Checking a proposed bound for a compass model in a field on a graph of five sites and seven bonds

Each site has a spin ½ with Pauli matrices X, Y, Z, and a string is a product of these. A bound on the lowest eigenvalue E₀ is claimed by adding the numbered lines. Is the proof sound, and is the claim true?
  (a) H = −4X₁X₂ − 4Z₁Z₃ − 4Y₂Y₃ − 4Z₂Z₄ − 4Z₂Z₅ − 4X₃X₄ − 4X₃X₅ − Y₁ − Y₂ − Y₃ − Y₄ − Y₅
    (1) −Y₁ ≥ −1
    (2) −4X₁X₂ − Y₂ − 4Z₂Z₄ ≥ −√33, as these anticommute
    (3) −4Z₁Z₃ − Y₃ − 4X₃X₄ ≥ −√33, as these anticommute
    (4) −4Y₂Y₃ − 4X₃X₅ − 4Z₂Z₅ − Y₅ ≥ −7, as these anticommute
    (5) −Y₄ ≥ −1
    Claim: E₀ ≥ −9 − 2√33
  (b) H = −Z₁Z₂ − X₁X₃ − Y₂Y₃ − Z₂Z₄ − X₂X₅ − X₃X₄ − Z₃Z₅ − Y₁ − Y₂ − Y₃ − Y₄ − Y₅
    (1) −Y₂Y₃ − Y₂ − Y₃ ≥ −1, as the strings commute, and their product keeps the three terms from all being negative
    (2) −Y₁ − Z₁Z₂ − X₁X₃ ≥ −√3, as these anticommute
    (3) −X₃X₄ − Z₂Z₄ − Y₄ ≥ −√3, as these anticommute
    (4) −X₂X₅ − Z₃Z₅ − Y₅ ≥ −√3, as these anticommute
    Claim: E₀ ≥ −1 − 3√3

Proved bounds are rounded outwards (lower ones down, upper ones up). Percentages come from the rounded numbers as printed.

(a) Line by line:
(1) (−Y₁)² = 1, so the minimum is −1.
(2) (−4X₁X₂ − Y₂ − 4Z₂Z₄)² = 33, so the minimum is −√33.
(3) (−4Z₁Z₃ − Y₃ − 4X₃X₄)² = 33, so the minimum is −√33.
(4) Y₂Y₃ and Y₅ commute, and leave the cross term 2(−4Y₂Y₃)(−Y₅) = 8Y₂Y₃Y₅. The square is 49 + 8Y₂Y₃Y₅, so the minimum is −√57, not −7.
(5) (−Y₄)² = 1, so the minimum is −1.
The left sides add up to H. With line (4) corrected, the argument proves only E₀ ≥ −1 − √33 − √33 − √57 − 1 = −2 − 2√33 − √57 ≥ −21.0390, against the claimed −9 − 2√33 ≈ −20.4891.

For an upper bound, take these blocks side by side (unnormalized, with Z = 1 on ↑):
  5|↑↑⟩ + (3 + i)|↑↓⟩ + (−3 + i)|↓↑⟩ − 5|↓↓⟩ on sites 1 and 3, with ⟨X₁⟩ = −6/7, ⟨Y₁⟩ = ⟨Y₃⟩ = 2/7, ⟨X₃⟩ = 6/7, ⟨Z₁Z₃⟩ = 3/7
  6|↑↑↑⟩ + (3 + i)|↑↑↓⟩ + (3 + i)|↑↓↑⟩ + (2 + i)|↑↓↓⟩ + (−2 + i)|↓↑↑⟩ + (−3 + i)|↓↑↓⟩ + (−3 + i)|↓↓↑⟩ − 6|↓↓↓⟩ on sites 2, 4 and 5, with ⟨X₂⟩ = −40/61, ⟨Y₂⟩ = 24/61, ⟨X₄⟩ = ⟨X₅⟩ = 50/61, ⟨Y₄⟩ = ⟨Y₅⟩ = 14/61, ⟨Z₂Z₄⟩ = ⟨Z₂Z₅⟩ = 31/61
A term's mean is the product of its parts' means in the blocks. This gives ⟨H⟩ = −4·(−6/7)·(−40/61) − 4·(3/7) − 4·(24/61)·(2/7) − 4·(31/61) − 4·(31/61) − 4·(6/7)·(50/61) − 4·(6/7)·(50/61) − 2/7 − 24/61 − 2/7 − 14/61 − 14/61 = −6628/427 ≤ −15.5222. That does not contradict the claim.

On any set of mutually anticommuting strings P, Σ⟨P⟩² ≤ 1, because the operator Σ⟨P⟩P has the mean Σ⟨P⟩² and squares to that same number. These inequalities can be added with weights. The weighted sets
  1 × {X₁X₂, Z₁Z₃, Y₁}
  1 × {Z₁Z₃, Y₂Y₃, X₃X₄}
  1 × {Z₁Z₃, X₃X₄, Y₃}
  1 × {X₁X₂, Y₂Y₃, Z₂Z₄}
  1 × {X₁X₂, Z₂Z₄, Y₂}
  1 × {Z₂Z₄, X₃X₄, Y₄}
  2 × {Y₂Y₃, Z₂Z₅, X₃X₅}
  1 × {Z₂Z₅, X₃X₅, Y₅}
add up to 3⟨X₁X₂⟩² + 3⟨Z₁Z₃⟩² + 4⟨Y₂Y₃⟩² + 3⟨Z₂Z₄⟩² + 3⟨Z₂Z₅⟩² + 3⟨X₃X₄⟩² + 3⟨X₃X₅⟩² + ⟨Y₁⟩² + ⟨Y₂⟩² + ⟨Y₃⟩² + ⟨Y₄⟩² + ⟨Y₅⟩² ≤ 9. By Cauchy–Schwarz, with each squared coupling divided by its coefficient in that sum,
  ⟨H⟩² ≤ 9·(16/3 + 16/3 + 16/4 + 16/3 + 16/3 + 16/3 + 16/3 + 1 + 1 + 1 + 1 + 1) = 369,
so E₀ ≥ −3√41 ≥ −19.2094. The claim is true, though its proof was not sound.

Hence −19.2094 ≤ E₀ ≤ −15.5222, a gap of 24% of the trial energy's depth below the spectrum's mean (at 0). Numerically (uncertified) E₀ ≈ −17.1007, so the lower bound has 57% of the slack.

(b) Line by line:
(1) (−Y₂Y₃)(−Y₂) = Y₃, so when the first two terms are negative the third is negative too. The least value is −3, not −1.
(2) (−Y₁ − Z₁Z₂ − X₁X₃)² = 3, so the minimum is −√3.
(3) (−X₃X₄ − Z₂Z₄ − Y₄)² = 3, so the minimum is −√3.
(4) (−X₂X₅ − Z₃Z₅ − Y₅)² = 3, so the minimum is −√3.
The left sides add up to H. With line (1) corrected, the argument proves only E₀ ≥ −3 − √3 − √3 − √3 = −3 − 3√3 ≥ −8.1962, against the claimed −1 − 3√3 ≈ −6.1962.

For an upper bound, start from the state with Y₁ = Y₂ = Y₃ = Y₄ = Y₅ = 1. With c = cos θ and s = sin θ, U = exp(iθG/2) has U†PU = cP + i·sPG if P anticommutes with G. Apply U in turn for
  G = X₃Z₅, c₁ = 24/25, s₁ = −7/25
  G = X₁Z₂, c₂ = 24/25, s₂ = −7/25
  G = Z₂X₄, c₃ = 24/25, s₃ = −7/25
  G = Z₃X₄, c₄ = 24/25, s₄ = 7/25
Only products of the fixed strings have nonzero means in the starting state, so ⟨Z₁Z₂⟩ = −s₂ = 7/25, ⟨X₁X₃⟩ = ⟨X₂X₅⟩ = 0, ⟨Y₂Y₃⟩ = c₁c₂c₃c₄ = 331776/390625, ⟨Z₂Z₄⟩ = −s₃c₄ = 168/625, ⟨X₃X₄⟩ = c₁s₄ = 168/625, ⟨Z₃Z₅⟩ = −s₁ = 7/25, ⟨Y₁⟩ = c₂ = 24/25, ⟨Y₂⟩ = c₂c₃ = 576/625, ⟨Y₃⟩ = c₁c₄ = 576/625, ⟨Y₄⟩ = c₃c₄ = 576/625, ⟨Y₅⟩ = c₁ = 24/25. This gives ⟨H⟩ = −7/25 − 331776/390625 − 168/625 − 168/625 − 7/25 − 24/25 − 576/625 − 576/625 − 576/625 − 24/25 ≤ −6.6317. That is below the claimed bound, so the claim is false.

Hence −8.1962 ≤ E₀ ≤ −6.6317, a gap of 24% of the trial energy's depth below the spectrum's mean (at 0). Numerically E₀ ≈ −6.9854, so the lower bound has 77% of the slack.